Barta's bound for the XXZ model on a polyhedron of 12 triangles, 6 quadrilaterals and 2 hexagons

For 18 spins 1/2, H = Σ (−SᵢˣSⱼˣ − SᵢʸSⱼʸ + 2 SᵢᶻSⱼᶻ) over 36 bonds: the path 1–2–…–18, 1–7, 1–14, 2–4, 2–14, 3–5, 4–9, 4–13, 5–8, 6–8, 7–14, 8–15, 9–11, 9–18, 10–18, 11–13, 12–16, 13–16, 15–17, 15–18. Bound the lowest energy E with total Sᶻ = 0, and the step from E to the lowest energy with Sᶻ = 1.

Bounds are rounded outwards (lower ones down, upper ones up) unless marked “about”, and the stars' minima are rounded down. Errors and the step's range come from the printed bounds.

Every exchange element is −1/2, though the graph has odd loops, so E ≥ min Hψ/ψ for any ψ > 0 on the 48,620 configurations with 9 spins down. If a counts antiparallel bonds, ψ = 1 has Hψ/ψ = 18 − 1.5a. As a is at most 30 and averages 36×2×9×9/(18×17) = 324/17, −27 ≤ E ≤ −10.588.

Take ψ = tᵃ with t = 1.37. Exchanging an antiparallel bond's spins adds −½t^(the change in a) to the diagonal energy. The worst configuration at 11 of the 22 values of a:
a | configurations | down spins of the worst | Hψ/ψ
30 | 2 | {2,5,7,9,10,12,13,15,17} | −12 − ½(12t⁻³ + 6t⁻⁴ + 12t⁻⁵) ≥ −16.429
27 | 64 | {1,3,4,6,8,10,12,14,17} | −9 − ½(6t⁻¹ + 9t⁻² + 6t⁻³ + 6t⁻⁵) ≥ −15.376
25 | 444 | {1,3,4,6,10,11,14,15,16} | −7 − ½(t² + 2t + 3 + 7t⁻¹ + 2t⁻² + 8t⁻³ + t⁻⁴ + t⁻⁵) ≥ −15.698
23 | 2664 | {2,5,8,9,10,12,13,14,15} | −5 − ½(2t³ + 3t² + 10t⁻¹ + 2t⁻² + 6t⁻³) ≥ −15.736
21 | 6244 | {2,4,6,8,10,13,14,15,16} | −3 − ½(2t³ + 3t² + 5t + 3 + 7t⁻¹ + t⁻²) ≥ −16.133
19 | 6888 | {1,4,5,7,8,9,11,13,16} | −1 − ½(t⁵ + t⁴ + t³ + 3t² + 6t + 3 + 3t⁻¹ + t⁻³) ≥ −16.175
17 | 4764 | {3,4,5,7,8,9,11,13,16} | 1 − ½(2t⁵ + 2t⁴ + t³ + t² + 6t + 2 + t⁻¹ + 2t⁻³) ≥ −15.437
15 | 2352 | {1,3,6…12} | 3 − ½(t⁶ + 2t⁵ + t⁴ + 3t³ + 2t² + 3t + 1 + t⁻¹ + t⁻³) ≥ −15.742
13 | 648 | {2,4…11} | 5 − ½(t⁸ + t⁵ + t⁴ + 4t³ + 3t + 1 + t⁻¹ + t⁻³) ≥ −13.637
11 | 132 | {3,4,5,6,8,9,11,12,13} | 7 − ½(2t⁶ + 2t⁵ + 6t³ + t²) ≥ −13.091
8 | 6 | {1…9} | 10 − ½(2t⁸ + 4t³ + 2t²) ≥ −9.430
The other values of a give at least −16.384, so E ≥ −16.429. Raising t worsens the row a = 19, and lowering it a = 30. Numerically, those values of a hold 1.5% and 10% of the true state's weight.

For comparison, a star of d bonds with Sᶻ = m has its lowest level at −Δ/4 − ½√((d+1)²/4 + (Δ² − 1)m²) if |m| ≤ (d − 1)/2, where Δ = 2 is the zz coupling. Its polarized states, at Δd/4, lie higher. H is half the sum of the stars of 3, 4 and 5 bonds around every site, with the minima −0.5 − ½√(2² + 3×1²), −0.5 − ½√(2.5² + 3×1.5²) and −0.5 − ½√(3² + 3×2²), so E ≥ ½(−6×1.823 − 6×2.303 − 6×2.792) = −20.754.

The eigenvector certifies −14.68974 ≤ E ≤ −14.68973. Barta's and Rayleigh's bounds, each optimized, with parameters counted after symmetry and errors relative to that upper end:
  tᵃ (1 parameter, 0.1 s): −16.423 (12%) and −14.405 (1.9%)
  a factor per bond (4 parameters, 0.2 s): −16.047 (9.2%) and −14.521 (1.1%)
  + pairs at distance 2 (11 parameters, 0.2 s): −15.704 (6.9%) and −14.605 (0.58%)
  + all pairs (18 parameters, 0.4 s): −15.533 (5.7%) and −14.628 (0.42%)
Rayleigh's best t is about 1.472, and at its unrounded value Barta's bound is about −26.0.

With 8 spins down, such functions give [−15.319, −14.341]. So by them alone the step lies between −15.319 + 14.628 = −0.691 and −14.341 + 15.533 = 1.192, which doesn't even show its sign. That sector's eigenvector certifies [−14.43388, −14.43387], and the two eigenvectors narrow the difference to [0.25585, 0.25587].